An exotic atom with two K⁻ and two π⁻ around a charge 10

Two K⁻ and two π⁻, with masses rounded to 7/2 and 1, move in the continuum around a fixed point charge, with Coulomb forces alone: H = Σ (pᵢ²/(2mᵢ) − 10/rᵢ) + Σ 1/rᵢⱼ. The K⁻ are bosons. The π⁻ are bosons. Bound the lowest energy E.

Final and intermediate bounds are rounded outwards (lower ones down, upper ones up). Gaps come from the printed bounds.

1. No repulsion. The 1s orbitals have exponents 35 and 10 and energies −175 and −50, so E ≥ −2·175 − 2·50 = −450.

2. Pair projections. By Cauchy–Schwarz, 1/rᵢⱼ is at least 1/⟨rᵢⱼ⟩ times the projector on both being in 1s. For 1s exponents a and b, ⟨r⟩ = 3/(2a) + 3/(2b) − (3a² + 7ab + 3b²)/(2(a + b)³). With lengths in units of 1/10:
K⁻K⁻: ⟨r⟩ = 35/(16·(7/2)) = 0.625, and 10/0.625 = 16
K⁻π⁻: ⟨r⟩ = 3/7 + 3/2 − (3·(7/2)² + 7·(7/2) + 3·1²)/(2·(9/2)³) ≤ 1.577, and 10/1.577 ≥ 6.341
π⁻π⁻: ⟨r⟩ = 35/16 ≤ 2.188, and 10/2.188 ≥ 4.570
Leaving 1s costs at least 131.25 for K⁻ and 37.5 for π⁻. The projectors commute, so it's enough to list the extra energy by how many of each species stay in 1s:
(2, 2): 16 + 4·6.341 + 4.570 = 45.934
(2, 1): 37.5 + 16 + 2·6.341 = 66.182
(1, 2): 131.25 + 2·6.341 + 4.570 = 148.502
In all other cases the excitations alone cost more than the first row. The least is at (2, 2), so E ≥ −450 + 45.934 ≥ −404.07.

3. A trial state. The orbital e^(−ar) has ⟨p²⟩ = a² and ⟨1/r⟩ = a, and repels e^(−br) by ab(a² + 3ab + b²)/(a + b)³. Use e^(−34r) for K⁻ and e^(−8r) for π⁻.
K⁻: 34²/7 − 10·34 ≤ −174.85
π⁻: 8²/2 − 10·8 = −48
K⁻K⁻: ⟨1/r⟩ = 5·34/8 = 21.25
K⁻π⁻: ⟨1/r⟩ = 34·8·(34² + 3·34·8 + 8²)/42³ ≤ 7.475
π⁻π⁻: ⟨1/r⟩ = 5·8/8 = 5
E ≤ −2·174.85 − 2·48 + 21.25 + 4·7.475 + 5 = −389.55.

Result: −404.07 ≤ E ≤ −389.55. The gap is 24.0% of the trial energy's rise above step 1, 60.45. The trial orbitals correspond to charges of about 9.71 for K⁻ and 8.00 for π⁻.

Second case. Two K⁻ and two π⁻, with masses rounded to 7/2 and 1, move in the continuum around a fixed point charge, with Coulomb forces alone: H = Σ (pᵢ²/(2mᵢ) − 12/rᵢ) + Σ 1/rᵢⱼ.

1. No repulsion. The 1s orbitals have exponents 42 and 12 and energies −252 and −72, so E ≥ −2·252 − 2·72 = −648.

2. Pair projections. With lengths in units of 1/12:
K⁻K⁻: ⟨r⟩ = 35/(16·(7/2)) = 0.625, and 12/0.625 = 19.2
K⁻π⁻: ⟨r⟩ = 3/7 + 3/2 − (3·(7/2)² + 7·(7/2) + 3·1²)/(2·(9/2)³) ≤ 1.577, and 12/1.577 ≥ 7.609
π⁻π⁻: ⟨r⟩ = 35/16 ≤ 2.188, and 12/2.188 ≥ 5.484
Leaving 1s costs at least 189 for K⁻ and 54 for π⁻.
(2, 2): 19.2 + 4·7.609 + 5.484 = 55.12
(2, 1): 54 + 19.2 + 2·7.609 = 88.418
(1, 2): 189 + 2·7.609 + 5.484 = 209.702
In all other cases the excitations alone cost more than the first row. The least is at (2, 2), so E ≥ −648 + 55.12 = −592.88.

3. A trial state. Use e^(−41r) for K⁻ and e^(−10r) for π⁻.
K⁻: 41²/7 − 12·41 ≤ −251.85
π⁻: 10²/2 − 12·10 = −70
K⁻K⁻: ⟨1/r⟩ = 5·41/8 = 25.625
K⁻π⁻: ⟨1/r⟩ = 41·10·(41² + 3·41·10 + 10²)/51³ ≤ 9.307
π⁻π⁻: ⟨1/r⟩ = 5·10/8 = 6.25
E ≤ −2·251.85 − 2·70 + 25.625 + 4·9.307 + 6.25 ≤ −574.59.

Result: −592.88 ≤ E ≤ −574.59. The gap is 24.9% of the trial energy's rise above step 1, 73.41. The trial orbitals correspond to charges of about 11.7 for K⁻ and 10.0 for π⁻.

Third case. Three K⁻ and one π⁻, with masses rounded to 7/2 and 1, move in the continuum around a fixed point charge, with Coulomb forces alone: H = Σ (pᵢ²/(2mᵢ) − 4/rᵢ) + Σ 1/rᵢⱼ.

1. No repulsion. The 1s orbitals have exponents 14 and 4 and energies −28 and −8, so E ≥ −3·28 − 8 = −92.

2. Pair projections. With lengths in units of 1/4:
K⁻K⁻: ⟨r⟩ = 35/(16·(7/2)) = 0.625, and 4/0.625 = 6.4
K⁻π⁻: ⟨r⟩ = 3/7 + 3/2 − (3·(7/2)² + 7·(7/2) + 3·1²)/(2·(9/2)³) ≤ 1.577, and 4/1.577 ≥ 2.536
Leaving 1s costs at least 21 for K⁻ and 6 for π⁻.
(3, 1): 3·6.4 + 3·2.536 = 26.808
(3, 0): 6 + 3·6.4 = 25.2
(2, 1): 21 + 6.4 + 2·2.536 = 32.472
In all other cases the excitations alone cost more than the first row. The least is at (3, 0), so E ≥ −92 + 25.2 = −66.8.

3. A trial state. Use e^(−12r) for K⁻ and e^(−r) for π⁻.
K⁻: 12²/7 − 4·12 ≤ −27.42
π⁻: 1²/2 − 4 = −3.5
K⁻K⁻: ⟨1/r⟩ = 5·12/8 = 7.5
K⁻π⁻: ⟨1/r⟩ = 12·(12² + 3·12 + 1²)/13³ ≤ 0.989
E ≤ −3·27.42 − 3.5 + 3·7.5 + 3·0.989 ≤ −60.29.

Result: −66.8 ≤ E ≤ −60.29. The gap is 20.5% of the trial energy's rise above step 1, 31.71. The trial orbitals correspond to charges of about 3.43 for K⁻ and 1.00 for π⁻. Step 2 is limited by the escape of one π⁻ from 1s, which saves 1.608 against (3, 1).

Fourth case. Three K⁻ and one π⁻, with masses rounded to 7/2 and 1, move in the continuum around a fixed point charge, with Coulomb forces alone: H = Σ (pᵢ²/(2mᵢ) − 20/rᵢ) + Σ 1/rᵢⱼ.

1. No repulsion. The 1s orbitals have exponents 70 and 20 and energies −700 and −200, so E ≥ −3·700 − 200 = −2300.

2. Pair projections. With lengths in units of 1/20:
K⁻K⁻: ⟨r⟩ = 35/(16·(7/2)) = 0.625, and 20/0.625 = 32
K⁻π⁻: ⟨r⟩ = 3/7 + 3/2 − (3·(7/2)² + 7·(7/2) + 3·1²)/(2·(9/2)³) ≤ 1.577, and 20/1.577 ≥ 12.68
Leaving 1s costs at least 525 for K⁻ and 150 for π⁻.
(3, 1): 3·32 + 3·12.68 = 134.04
(3, 0): 150 + 3·32 = 246
(2, 1): 525 + 32 + 2·12.68 = 582.36
In all other cases the excitations alone cost more than the first row. The least is at (3, 1), so E ≥ −2300 + 134.04 ≥ −2166.0.

3. A trial state. Use e^(−68r) for K⁻ and e^(−18r) for π⁻.
K⁻: 68²/7 − 20·68 ≤ −699.4
π⁻: 18²/2 − 20·18 = −198
K⁻K⁻: ⟨1/r⟩ = 5·68/8 = 42.5
K⁻π⁻: ⟨1/r⟩ = 68·18·(68² + 3·68·18 + 18²)/86³ ≤ 16.59
E ≤ −3·699.4 − 198 + 3·42.5 + 3·16.59 ≤ −2118.9.

Result: −2166.0 ≤ E ≤ −2118.9. The gap is 26.0% of the trial energy's rise above step 1, 181.1. The trial orbitals correspond to charges of about 19.4 for K⁻ and 18.0 for π⁻. Each particle outside 1s adds at least 111 in step 2, where (3, 0) is the cheapest of all cases, so their mean number in the ground state is at most 47.1/111 ≤ 0.43.